Extinction rate of a population with infection, infection at distance 2, coalescence and erosion

Each site of an infinite chain is empty (0) or holds a particle (1). Strings of adjacent sites change as follows, with * for any site, which stays as it is:
1 → 0 at rate 1
10 → 11 and 01 → 11 at rate 1 each
1*0 → 1*1 and 0*1 → 1*1 at rate 0.5 each
11 → 10 and 11 → 01 at rate 2 each
10 → 00 and 01 → 00 at rate 1 each
Bound the gap α above the empty state: the supremum of the rates at which the mean particle number decays exponentially from every finite start.

Bounds are rounded outwards (lower ones down, upper ones up). The percentage width comes from the printed bounds.

Let [w] count the occurrences of a pattern w, with * for any site, and let a prime denote the expected rate of change. Empty sites can be eliminated, as in [10] = [1] − [11]. Then
[1]′ = −4[11] − [1*1]
[11]′ = 2[1] − 9[11] + 2[1*1] − 5[111] + [1**1] − 0.5[1*11] − 0.5[11*1]
[1*1]′ = [1] + 2[11] − 7[1*1] − 4[111] + 2[1**1] − 2[1*11] − 2[11*1] + [1***1] − [1*1*1]
[111]′ = 3[11] + 2[1*1] − 18[111] + 1.5[1*11] + 1.5[11*1] − 5[1111] + 0.5[1**11] − 0.5[1*111] + 0.5[11**1] − 0.5[111*1]

Lower bounds. These equations need not close. It is enough to find a combination F, at least a multiple of the particle number, with F′ ≤ −γF in every finite configuration; then α ≥ γ.
- F = [1] has F′ = −4[11] − [1*1]. On the configurations 1, 11, 101, 111, 1001, 1011, 1101, 1111, −F′/F is 0, 2.00, 0.50, 3.00, 0, 1.67, 1.67, 3.50. In general −F′ = 4[11] + [101] + [111] ≥ 0, which does not show decay.
- F = 20[1] − 9[11] = 11[1] + 9[01] has F′ = −18[1] + [11] − 38[1*1] + 45[111] − 9[1**1] + 4.5[1*11] + 4.5[11*1]. On the configurations 1, 11, 101, 111, 1001, 1011, 1101, 1111, −F′/F is 0.90, 1.13, 1.85, 1.07, 1.13, 1.87, 1.87, 1.04. In general −F′ − 0.9F = 0.1[11] + 7[011] + 38[101] + 9[1001] + 4.5[1011] + 4.5[1101] ≥ 0, so α ≥ 0.9.
- F = 50[1] − 25[11] − 13[1*1] + 11[111] = 23[1] + 14[01] + 13[001] + 2[011] has F′ = −63[1] + 32[11] + 13[1*1] − 21[111] − 51[1**1] + 55[1*11] + 55[11*1] − 55[1111] − 13[1***1] + 5.5[1**11] + 13[1*1*1] − 5.5[1*111] + 5.5[11**1] − 5.5[111*1]. On the configurations 1, 11, 101, 111, 1001, 1011, 1101, 1111, −F′/F is 1.26, 1.25, 1.30, 1.36, 1.77, 1.25, 1.25, 1.39. In general −F′ − 1.2F = 0.3[1] + 1.4[001] + 1.3[010] + 7.1[111] + 2[0011] + 2[0101] + 4[0111] + 51[1001] + 2[01010] + 13[10001] + 7.5[10011] + 7.5[11001] ≥ 0, so α ≥ 1.2.

Upper bounds. Ending the process once its particles span more than 3 sites only speeds the decay. The shapes 1, 11, 101, 111 then have the generator G = [[−6,2,1,0], [8,−12,0,3], [6,0,−11,2], [0,8,5,−17]]. The vector f = (27, 32, 26, 27) has −Gf = (72, 87, 70, 73) ≤ 2.72f, so α ≤ 2.72. Widths 2, 4, 6, 9, 12 with f optimized give 4.00, 2.16, 1.65, 1.414, 1.355 (the last in 4 s).

An F with F′ ≥ −γF likewise gives α ≤ γ. Linear programs over the patterns up to each length, verified in integers, give:
length | α ≥ | α ≤ | seconds
1 | none | 5.00 | 0.2
2 | 0.900 | 2.60 | 0.2
3 | 1.263 | 1.88 | 0.2
4 | 1.313 | 1.62 | 0.2
5 | 1.326 | 1.50 | 0.4
6 | 1.330 | 1.432 | 0.8
8 | 1.332 | 1.371 | 13

So 1.332 ≤ α ≤ 1.355, a width of 1.7% of the upper bound. Of the lengths tried, 2 is the first to prove exponential extinction.